Density-matrix bounds for disilene (H₂SiSiH₂) as the orbital space grows

The model geometry is C2h, with these bond lengths in Å: Si1–Si2 2.15; Si1–H1, Si1–H2, Si2–H3, Si2–H4 1.49. Angle: H1–Si1–Si2 120°. Dihedrals: H1–Si1–Si2–H3 31°, H2–Si1–Si2–H3 180°. H(M) is the Coulomb Hamiltonian of 10 electrons in the 5 highest filled orbitals of restricted Hartree–Fock/cc-pVDZ and the first M − 5 of their MP2 natural virtual orbitals, with 11 inner orbitals (5 ag, 1 bg, 1 au, 4 bu) kept full. This finite model is defined by its integrals in double precision, and its lower bounds say nothing about the continuum.

Orbitals (C2h labels; main atomic weights; outer means beyond the valence shells):
1 (bu): σ(Si–H); H 1s 45%, Si 3s 37%
2 (au): mixed; H 1s 53%, Si 3p 45%
3 (bg): σ(Si–H); H 1s 61%, Si 3p 38%
4 (ag): σ(Si1–Si2); Si 3p 68%, H 1s 28%
5 (bu): π(Si1–Si2); Si 3p 95%
6 (ag): π*(Si1–Si2); Si 3p 91%
7 (bu): σ*(Si1–Si2); Si 3s 55%, Si 3p 19%, non-valence 10%
8 (au): mixed; Si 3p 51%, H 1s 37%, non-valence 12%
9 (ag), 10 (bu), 11 (bg): partly outer

E(M) is its lowest singlet eigenvalue, in millihartree (mEh) from the Hartree–Fock determinant Φ, at −580.1129 hartree. How tight are the lower bounds at M = 6, 7, 8, 10 and 11, and does a bound for one space hold in the next?

Energy bounds are rounded outwards (lower ones down, upper ones up), and the tabulated MP2, CCSD and CCSD(T) energies towards E. The gaps and percentages that follow come from the printed numbers, and are rounded up where marked ≤.

⟨H⟩ is linear in the one- and two-electron density matrices (the moments), so its minimum under conditions that every state obeys is a lower bound, here certified in interval arithmetic. The minimizing moments are called the optimum. With annihilators a, occupations n = a†a and their total N, ⟨B†B⟩ ≥ 0 for any linear combination B of monomials aa (D), a†a† (Q) or a†a (G). For aaa (T1) or a†aa (T2), the three-electron terms cancel in ⟨B†B + BB†⟩ ≥ 0. The moments are spin-invariant, and obey the sum rules ⟨X(N − 10)⟩ = ⟨XS_z⟩ = 0 for X = 1 or a†a.

The MP2 occupations of orbitals 6 to 11 are 0.043, 0.018, 0.017, 0.013, 0.013, 0.011. Full CI gives the trial states Ψ, which are numerically exact.
M | determinants | totally symmetric singlet functions | distinct moments | E ≤
6 | C(6,5)² = 36 | 8 | 117 | −21.3589
7 | C(7,5)² = 441 | 59 | 203 | −30.8248
8 | C(8,5)² = 3,136 | 318 | 319 | −39.4223
10 | C(10,5)² = 63,504 | 4,960 | 737 | −61.083
11 | C(11,5)² = 213,444 | 15,416 | 1,033 | −72.059

Lower bounds, each with its gap over the correlation energy −E(M) and its seconds:
M | DQ | DQG | DQG+T1 | DQG+T1+T2
6 | −21.3590 (≤ 0.00047%, 0.02) | −21.3590 (≤ 0.00047%, 0.05) | −21.3590 (≤ 0.00047%, 0.08) | −21.3590 (≤ 0.00047%, 0.3)
7 | −70.0 (127%, 0.05) | −32.020 (3.9%, 0.08) | −31.609 (2.5%, 0.2) | −30.8444 (0.064%, 0.8)
8 | −116.0 (194%, 0.08) | −45.62 (16%, 0.1) | −42.49 (7.8%, 0.3) | −39.5495 (0.32%, 1.9)
10 | −416 (581%, 0.3) | −83.0 (36%, 0.4) | −69.39 (14%, 1.3) | −61.554 (0.77%, 11)
11 | −667 (826%, 0.5) | −101.0 (40%, 0.9) | −84.06 (17%, 2.5) | −72.729 (0.93%, 53)
At M = 6 there are only two holes, for which Q is exact.

At M = 7 (moments are uncertified), the DQG optimum violates T1, for example on orbitals 4 [σ(Si1–Si2)], 5 [π(Si1–Si2)], 6 [π*(Si1–Si2)] and 7 [σ*(Si1–Si2)]. Take B₁ = a₆↑a₄↓a₄↑, B₂ = a₇↓a₅↑a₄↑ and B₃ = a₆↑a₅↓a₅↑ (braces are anticommutators).
rounded mean of | Ψ | DQG
{B₁†, B₁} = n₄↑n₄↓n₆↑ + (1−n₄↑)(1−n₄↓)(1−n₆↑) = 1 − n₄↑ − n₄↓ − n₆↑ + n₄↑n₄↓ + n₄↑n₆↑ + n₄↓n₆↑ | 0.04705 | 0.04817
{B₂†, B₂} = n₄↑n₅↑n₇↓ + (1−n₄↑)(1−n₅↑)(1−n₇↓) | 0.00314 | 0.00251
{B₃†, B₃} = n₅↑n₅↓n₆↑ + (1−n₅↑)(1−n₅↓)(1−n₆↑) | 0.00154 | 0.00183
{B₁†, B₂} = [n₄↑ + (1−n₄↑)]a†₄↓a†₆↑a₇↓a₅↑ = a†₄↓a†₆↑a₇↓a₅↑ | −0.00829 | −0.00944
{B₁†, B₃} = [n₆↑ + (1−n₆↑)]a†₄↑a†₄↓a₅↓a₅↑ = a†₄↑a†₄↓a₅↓a₅↑ | 0.00321 | 0.00233
{B₂†, B₃} = −[n₅↑ + (1−n₅↑)]a†₄↑a†₇↓a₆↑a₅↓ = −a†₄↑a†₇↓a₆↑a₅↓ | −0.00133 | −0.00193
For B = B₁ + 5B₂ + 4B₃, the last column gives ⟨B†B + BB†⟩ = 0.04817 + 25×0.00251 + 16×0.00183 − 10×0.00944 + 8×0.00233 − 40×0.00193 = −0.01276, against 0.03977 in Ψ. Alone, this 3×3 block gives E ≥ −32.011, closing 0.8% of the gap.

At M = 7, the DQG optimum violates T2, for example on orbitals 4 [σ(Si1–Si2)], 6 [π*(Si1–Si2)] and 7 [σ*(Si1–Si2)]. Take B₁ = a†₇↓a₆↑a₄↑ and B₂ = a†₆↓a₇↑a₄↑.
rounded mean of | Ψ | DQG
{B₁†, B₁} = n₄↑n₆↑(1−n₇↓) + (1−n₄↑)(1−n₆↑)n₇↓ = n₇↓ + n₄↑n₆↑ − n₄↑n₇↓ − n₆↑n₇↓ | 0.0470 | 0.0473
{B₂†, B₂} = n₄↑(1−n₆↓)n₇↑ + (1−n₄↑)n₆↓(1−n₇↑) | 0.0019 | 0.0002
{B₁†, B₂} = −[n₄↑ + (1−n₄↑)]a†₆↑a†₆↓a₇↓a₇↑ = −a†₆↑a†₆↓a₇↓a₇↑ | −0.0068 | −0.0075
In the last column the cross term's size exceeds the Cauchy–Schwarz limit √(0.0473×0.0002) = 0.0031. For B = B₁ + 5B₂, ⟨B†B + BB†⟩ = 0.0473 + 25×0.0002 − 10×0.0075 = −0.0227, against 0.0265 in Ψ. Alone, this 2×2 block gives E ≥ −31.995, closing 2.1% of the gap.

At M = 8, the DQG optimum violates T1, for example on orbitals 5 [π(Si1–Si2)], 6 [π*(Si1–Si2)] and 7 [σ*(Si1–Si2)]. Take B₁ = a₇↑a₆↑a₅↓ and B₂ = a₇↓a₆↑a₅↑.
rounded mean of | Ψ | DQG
{B₁†, B₁} = n₅↓n₆↑n₇↑ + (1−n₅↓)(1−n₆↑)(1−n₇↑) = 1 − n₅↓ − n₆↑ − n₇↑ + n₅↓n₆↑ + n₅↓n₇↑ + n₆↑n₇↑ | 0.0027 | 0.0018
{B₂†, B₂} = n₅↑n₆↑n₇↓ + (1−n₅↑)(1−n₆↑)(1−n₇↓) | 0.0008 | 0.0005
{B₁†, B₂} = [n₆↑ + (1−n₆↑)]a†₅↓a†₇↑a₇↓a₅↑ = a†₅↓a†₇↑a₇↓a₅↑ | 0.0009 | 0.0023
In the last column the cross term's size exceeds the Cauchy–Schwarz limit √(0.0018×0.0005) = 0.0009. For B = B₁ − B₂, ⟨B†B + BB†⟩ = 0.0018 + 0.0005 − 2×0.0023 = −0.0023, against 0.0017 in Ψ. Alone, this 2×2 block gives E ≥ −45.59, closing 0.5% of the gap.

At M = 8, the DQG optimum violates T2, for example on orbitals 4 [σ(Si1–Si2)], 6 [π*(Si1–Si2)] and 8 [mixed]. Take B₁ = a†₆↑a₈↑a₄↑ and B₂ = a†₆↓a₈↑a₄↓.
rounded mean of | Ψ | DQG
{B₁†, B₁} = n₄↑(1−n₆↑)n₈↑ + (1−n₄↑)n₆↑(1−n₈↑) = n₆↑ − n₄↑n₆↑ + n₄↑n₈↑ − n₆↑n₈↑ | 0.0051 | −0.0001
{B₂†, B₂} = n₄↓(1−n₆↓)n₈↑ + (1−n₄↓)n₆↓(1−n₈↑) | 0.0048 | −0.0005
{B₁†, B₂} = −[n₈↑ + (1−n₈↑)]a†₄↑a†₆↓a₆↑a₄↓ = −a†₄↑a†₆↓a₆↑a₄↓ | −0.0009 | −0.0024
The last column's −0.0005 for B₂ is already impossible, and the cross term makes it worse. For B = B₁ + B₂, ⟨B†B + BB†⟩ = −0.0001 − 0.0005 − 2×0.0024 = −0.0054, against 0.0081 in Ψ. Alone, this 2×2 block gives E ≥ −45.55, closing 1.1% of the gap.

The best bounds enclose the fall in E at each step. The last two columns name the first trial state that lies below the smaller space's lower bound.
step | at least | at most | undercuts DQG | undercuts DQ
6 → 7 | −21.3590 − (−30.8248) = 9.4658 | −21.3589 − (−30.8444) = 9.4855 | M = 7 | M = 7
7 → 8 | −30.8444 − (−39.4223) = 8.5779 | −30.8248 − (−39.5495) = 8.7247 | M = 8 | M = 11
8 → 10 | −39.5495 − (−61.083) = 21.5335 | −39.4223 − (−61.554) = 22.1317 | M = 10 | none here
10 → 11 | −61.554 − (−72.059) = 10.505 | −61.083 − (−72.729) = 11.646 | none here | none here
So a bound does not carry over: the best one for M = 6, 7, 8 or 10 is provably false in the next space.

Floating-point approximations, and the side of E(M) on which the bounds put them:
M | MP2 | CCSD | CCSD(T)
6 | −11.0 above | −21.3589 undecided | −21.3589 undecided
7 | −20.0 above | −30.708 above | −30.766 above
8 | −26.6 above | −39.13 above | −39.336 above
10 | −43.0 above | −60.12 above | −60.79 above
11 | −52.0 above | −70.88 above | −71.69 above
With all 40 virtual orbitals, MP2 gives −158.6.